The lowest energy per electron in the attractive Hubbard model on the strained honeycomb lattice

Spin-½ electrons move on an infinite two-dimensional lattice with sites A and B in each cell. Each cell's bonds, with the far end's cell offset in brackets, are of two types:
  α (zigzag chains): B–A(1,0), B–A(0,1), with t = 1
  β (between chains): A–B, with t = 1.5
Each site has three bonds.

  H = −Σ_bonds t T_ij + Σ_sites U d_i,

with T_ij = Σ_σ (c†_iσ c_jσ + h.c.), n_i = n_i↑ + n_i↓ and d_i = n_i↑ n_i↓. Here U = −4. What is the least x = x_c for which H + xN ≥ 0 at every electron number N? Then −x_c is the infimum of the energy per electron.

Bounds are rounded outwards (lower ones down, upper ones up), and Lanczos's values of Δ up. Percentages come from the printed bounds.

A lower bound on x_c. A pair of energy Δ shows that x_c ≥ −Δ/2. At wave vector k the one-electron levels solve ε² − 4.25 − 3 cos k₁ − 3 cos k₂ − 2 cos(k₁ − k₂) = 0. Apply c†_A↑ c†_A↓ + c†_B↑ c†_B↓, summed over the cells R with phase exp(ik·R) at k = (0, 0), to the empty lattice. Lanczos's recursion from this state has the diagonal elements −4, 0, 0, 0, 0 and squared couplings 17, 176/17, 3079/187, ≈9.6271. Numbers marked ≈ are rounded from exact fractions, which the later steps use. Two vectors give Δ = −2 − √(4 + 17) ≤ −6.5825, and further ones −7.0474, −7.2691 and −7.3388.
A larger basis has every configuration, up to translation, that H reaches in a few steps from a pair within one site. With 128 of them, the lowest Δ is about −7.392 at k = (0, 0), −7.067 at (0, π/2), −6.537 at (0, π), −6.184 at (2π/3, −2π/3), −6.665 at (2π/3, 2π/3), −6.383 at (π, π/2) and −5.912 at (π, π). At k = (0, 0) the proved bounds are:
steps | configurations | x_c is at least
1 | 8 | 3.2912
2 | 20 | 3.5267
3 | 38 | 3.6378
4 | 62 | 3.6720
6 | 128 | 3.6962
9 | 272 | 3.7019
12 | 470 | 3.7025
One electron at k = (0, 0) has energy at most −3.5000, so x_c ≥ 3.5, which is no better.

An upper bound. Spread the terms of one cell of H + xN over equivalent places in a cluster operator h, or in several (I, II, …). The whole is then a positive sum of symmetric copies of these, so if the empty state is lowest in each, it is an exact ground state. The table has the least x for which this was proved, with each type of term's total shared equally and with the shares optimized. In equal sharing, each of several clusters counts once for every symmetric copy that it has per cell. All sites are equivalent. Sites are named by position, so B10 is site B of cell (1,0).
row | sites | bonds | equal weights | optimized | excess over 3.7025 | seconds
(a) | A00 B00; B00 A01 | 1β; 1α | 5.610 | 4.641 | 25% | <0.1
(b) | A00 B00 A01 | 1α 1β | 4.702 | 4.354 | 18% | <0.1
(c) | A00 B00 A01 B01 | 1α 2β | 5.472 | 4.220 | 14% | <0.1
(d) | A00 B00 A01 A10 | 2α 1β | 4.994 | 4.197 | 13% | <0.1
(e) | A01 B01 A10 B10 A11 | 2α 2β | 4.779 | 4.159 | 12% | 0.1
(f) | A00 B00 A01 B01 A10 | 2α 2β | 4.982 | 4.112 | 11% | 0.2
(g) | B00 A01 B01 A10 B10 A11 | 4α 2β | 4.153 | 4.105 | 11% | 0.2
(h) | A01 B01 A02 B10 A11 B11 | 3α 2β | 4.867 | 4.050 | 9.4% | 0.3
(i) | A00 B00 A01 B01 A10 B10 A11 | 4α 3β | 4.262 | 4.025 | 8.7% | 1
(j) | A01 B01 A02 B02 B10 A11 B11 | 3α 3β | 5.073 | 4.009 | 8.3% | 2
(k) | A00 B00 A01 B01 A10 B10 A11 B11 | 4α 4β | 4.461 | 3.994 | 7.9% | 3

Row (a), with sites numbered from 1 as listed, has bonds β 12 in I and α 12 in II. At x = 4.65, take
  h on I = −1.5 T_12 − 3.428(d_1 + d_2)/2 + 3.984(n_1 + n_2)/2.
  h on II = −2 T_12 − 4.572(d_1 + d_2)/2 + 5.316(n_1 + n_2)/2.
With 1, 2, … electrons the lowest levels are all positive: about 0.49, 0.007, 2.76, 4.54 on I; 0.66, 0.01, 3.69, 6.06 on II. So x_c ≤ 4.65. The table's 4.641 has a separate certificate, not shown, with less rounded coefficients.

Row (b) has bonds α 23, β 12. At x = 4.36, take
  h = −2 T_23 − 1.5 T_12 − 0.496 d_1 − 5.706 d_2 − 1.798 d_3 + 1.261 n_1 + 5.211 n_2 + 2.248 n_3.
The levels are all positive: about 0.41, 0.009, 1.33, 2.15, 6.84, 9.44. So x_c ≤ 4.36. The table's 4.354 has a separate certificate.

Row (f) has bonds α 23 25, β 12 34. At x = 4.12, take
  h = −1.168 T_23 − 0.832 T_25 − 1.19 T_12 − 0.31 T_34 − 1.033 d_1 − 4.72 d_2 − 1.761 d_3 + 0.232 d_4 − 0.718 d_5 + 1.267 n_1 + 4.277 n_2 + 1.767 n_3 + 0.085 n_4 + 0.844 n_5.
The levels are all positive: about 0.003, 0.007, 0.10, 0.35, 1.09, 1.41, 2.49, 3.02, 6.74, 8.48. So x_c ≤ 4.12. The table's 4.112 has a separate certificate.

Row (h) has bonds α 23 25 45, β 12 56. At x = 4.05, take
  h = −0.825(T_23 + T_45)/2 − 1.175 T_25 − 1.5(T_12 + T_56)/2 − 1.132(d_1 + d_6)/2 − 6.438(d_2 + d_5)/2 − 0.43(d_3 + d_4)/2 + 1.491(n_1 + n_6)/2 + 5.942(n_2 + n_5)/2 + 0.667(n_3 + n_4)/2.
The levels are all positive: about 0.12, 0.0002, 0.22, 0.32, 0.67, 0.86, 1.29, 1.47, 2.95, 3.76, 6.72, 8.20. So x_c ≤ 4.05.

Row (k) is best, and equal weights reach only 4.153. Result: 3.7025 ≤ x_c ≤ 3.994. So no larger complex can lie more than 0.2915 per electron below the best of the trial states. The upper bound comes from row (k), by a separate certificate that is not shown.